Saturation field of competing exchange on the triangle-decorated hexagonal close-packed lattice, J = (0.4, −2, 1, 0.8)

Spins 1/2 sit on the infinite hexagonal close-packed lattice with an extra site joined to both ends of every bond. Its 3D cell has 14 sites (A1, A2, B1 to B6, C1 to C6), and A1(1,0,0) is A1 shifted by (1,0,0) cells. Each cell's 36 bonds form four symmetry classes:
class 1, J₁ = 0.4: A1–A1(1,0,0), A1–A1(0,1,0), A1–A1(1,1,0), A2–A2(1,0,0), A2–A2(0,1,0), A2–A2(1,1,0) (original bonds, making sheets)
class 2, J₂ = −2: A1–B1, A1–B1(1,1,0), A1–B5, A1–B5(1,0,0), A1–B6, A1–B6(0,−1,0), A2–B2, A2–B2(0,−1,0), A2–B3, A2–B3(−1,0,0), A2–B4, A2–B4(−1,−1,0) (making sheets)
class 3, J₃ = 1: A1–A2, A1–A2(−1,0,0), A1–A2(0,1,0), A1–A2(0,0,−1), A1–A2(−1,0,−1), A1–A2(0,1,−1) (original bonds, making a connected net)
class 4, J₄ = 0.8: A1–C1(−1,0,−1), A1–C2, A1–C3(0,1,−1), A1–C4(0,0,−1), A1–C5(−1,0,0), A1–C6, A2–C1, A2–C2(0,−1,0), A2–C3, A2–C4, A2–C5, A2–C6 (making a connected net)
H = Σ J Sᵢ·Sⱼ − h Σ Sᶻᵢ counts each bond once, with ħ = 1. Bound h*, the least h at which the fully polarized state is a ground state.

Bounds are rounded outwards (lower ones down, upper ones up), and a tiny safety margin can shift even round values. Gaps come from the printed bounds.

Let p₁, p₂, p₃, p₄ average the singlet projector Π = 1/4 − S·S by class, and n average ν = 1/2 − Sᶻ. A cell's energy exceeds the polarized state's by −2.4 p₁ + 24p₂ − 6p₃ − 9.6 p₄ + 14hn. Since 0 ≤ Πᵢⱼ ≤ νᵢ + νⱼ, and the antiferromagnetic couplings sum to 13.2 at A1, 0 at B1 and 1.6 at C1, h* ≤ 13.2.

Give a magnon, or one flipped spin, the amplitudes u = −3, 3, −1, 1, 1, 1, −1, −1, 0, 0, 0, 0, 0, 0 on A1, A2, B1, B2, B3, B4, B5, B6, C1, C2, C3, C4, C5, C6 in every cell. A bond's Π is then (Δu)²/2, and by class Σ(Δu)² is 0, 12 × 2² = 48, 6 × 6² = 216 and 12 × 3² = 108. So h* ≥ (−2 × 48 + 216 + 0.8 × 108)/(2 × 24) = 43/10 = 4.3.

This optimized state lies below the polarized one for h under its entry, by interval arithmetic.
state | h* ≥
one magnon, with Bloch phases (0°, 0°, 0°) per cell | 4.303
A search for compact bound states of two, three or four magnons found none that beats one magnon.

Spread the coefficients of −2.4 p₁ + 24p₂ − 6p₃ − 9.6 p₄ + 14hn over a cluster to make an operator W, perhaps with added terms whose weights cancel over equivalent places. If W ≥ 0, then summing its symmetry copies shows that no state lies below the polarized one, so h* ≤ h. Here is one of 11 clusters tried with tuned weights, the best trade-off of bound and simplicity in its size range:
I, a triangle with three of its 55 neighbours: A1, A2, A2(0,1,0), A2(−1,0,0), B2, C5(−1,0,0)
The table has the best h at which a search by Newton's method certified each, to 0.001, with the number of free weights in brackets.
cluster | sites | equal weights | tuned weights | added pair terms | added three-site terms | gap relative to 4.303 | seconds
I | 6 | 12.165 | 4.304 (5) | 4.304 (11) | 4.304 (17) | 0.023% | 1

At h = 4.31, number the sites of I from 1 to 6 and share out these weights evenly:
Π, class 1, total −2.4: −2.83 over 2–3; 0.43 over 2–4, 3–4
Π, class 2, total 24: 24 over 2–5, 3–5
Π, class 3, total −6: −5.25 over 1–2, 1–3; −0.75 over 1–4
Π, class 4, total −9.6: −4.8 over 1–6; −4.8 over 4–6
ν, A sites, total 8.62: 8.4 over 1; −2.94 over 2, 3; 3.16 over 4
ν, B sites, total 25.86: 25.86 over 5
ν, C sites, total 25.86: 25.86 over 6
With 1 to 6 flipped spins, W's lowest levels are 0.0040, 0.49, 3.0, 12, 29, 60. Interval Cholesky factorization proves W ≥ 0.0039 outside the polarized state, where it vanishes, so h* ≤ 4.31. The table's 4.304 comes from a separate certificate at that h, with the weights tuned to seven decimals.

The best upper bound is the table's entry for I with tuned weights, whose certificate isn't printed. So 4.303 ≤ h* ≤ 4.304. The two sides are only 0.001 apart.